A ring of 14 squares around 1/6 of a flux quantum

· A B · ·
C D E F G
H ○ ○ ○ I
J K L M N

A flux f = 1/6 threads the hole ○, and the lettered unit squares are field-free, with Neumann walls. Bound the lowest eigenvalue λ₁ of the continuum magnetic Laplacian.

Bounds, including those on the difference between two levels, are rounded outwards (lower ones down, upper ones up). Gaps and that difference come from the printed bounds.

For an upper bound, let ψ have constant modulus, and let its phase change only across the strips from the hole to the outside: F, H, I, K, L and M of length 1; AD and BE of length 2. They add like resistors, to Σ1/length = 7, so λ₁ ≤ (π/3)²/(14×7) ≤ 0.0112.

From below, split ψ into its means on the squares and a remainder, which costs at least π². That gives 1/λ₁ ≤ 1/a + 1/π², where a is the lowest level of the squares' graph Laplacian, with the phase π/3 on JK. Less 0.00664, that matrix has these Gaussian pivots:

square | neighbours | diagonal | pivot
A | B D | 1.99336 | 1.993
B | A E | 1.99336 | 1.492
C | D H | 1.99336 | 1.993
D | A C E | 2.99336 | 1.821
E | B D F | 2.99336 | 1.343
F | E G | 1.99336 | 1.248
G | F I | 1.99336 | 1.192
H | C J | 1.99336 | 1.152
I | G N | 1.99336 | 1.125
J | H K | 1.99336 | 1.103
K | J L | 1.99336 | 1.086
L | K M | 1.99336 | 1.073
M | L N | 1.99336 | 1.061
N | I M | 1.99336 | 3.5×10⁻⁵

All 14 are positive, so a > 0.00664 and λ₁ ≥ 0.00663. On Crouzeix–Raviart triangles of diameter h:

h | edges | Liu's bound | linear Ritz | gap/Ritz | time
1 | 97 | 0.00731 | 0.00896 | 18% | 10 ms
1/2 | 362 | 0.00771 | 0.00838 | 8.0% | 20 ms
1/4 | 1396 | 0.00789 | 0.00816 | 3.3% | 40 ms
1/8 | 5480 | 0.00796 | 0.00808 | 1.5% | 0.2 s

Given Liu's bound on a higher level, Lehmann–Goerisch with quartic elements encloses two.

f | graph bound | given | λ₁ | λ₂ | strips' bound
1/12 | 0.00165 | λ₃ ≥ 0.343 | 0.002010 to 0.002011 | 0.2354 to 0.2355 | π²/3528 ≤ 0.00280
1/6 | 0.00663 | λ₃ ≥ 0.387 | 0.008020 to 0.008021 | 0.1996 to 0.1997 | π²/882 ≤ 0.0112
1/4 | 0.0147 | λ₃ ≥ 0.434 | 0.01795 to 0.01796 | 0.1642 to 0.1643 | π²/392 ≤ 0.0252
1/3 | 0.0260 | λ₃ ≥ 0.481 | 0.03159 to 0.03160 | 0.1319 to 0.1320 | 2π²/441 ≤ 0.0448
5/12 | 0.0396 | λ₃ ≥ 0.52 | 0.04804 to 0.04806 | 0.1040 to 0.1041 | 25π²/3528 ≤ 0.0700
1/2 | 0.0498 | λ₃ ≥ 0.538 | 0.05989 to 0.05991 | 0.08841 to 0.08842 | π²/98 ≤ 0.101

At f = 1/2 they avoid crossing by 0.0285 to 0.0286, and the lower quartic state has these probabilities, in percent and uncertified:

   · 13.3 13.3    ·    ·
10.7 12.3 12.3  9.8  7.2
 7.6    ○    ○    ○  4.2
 4.7  2.1  0.3  0.4  1.8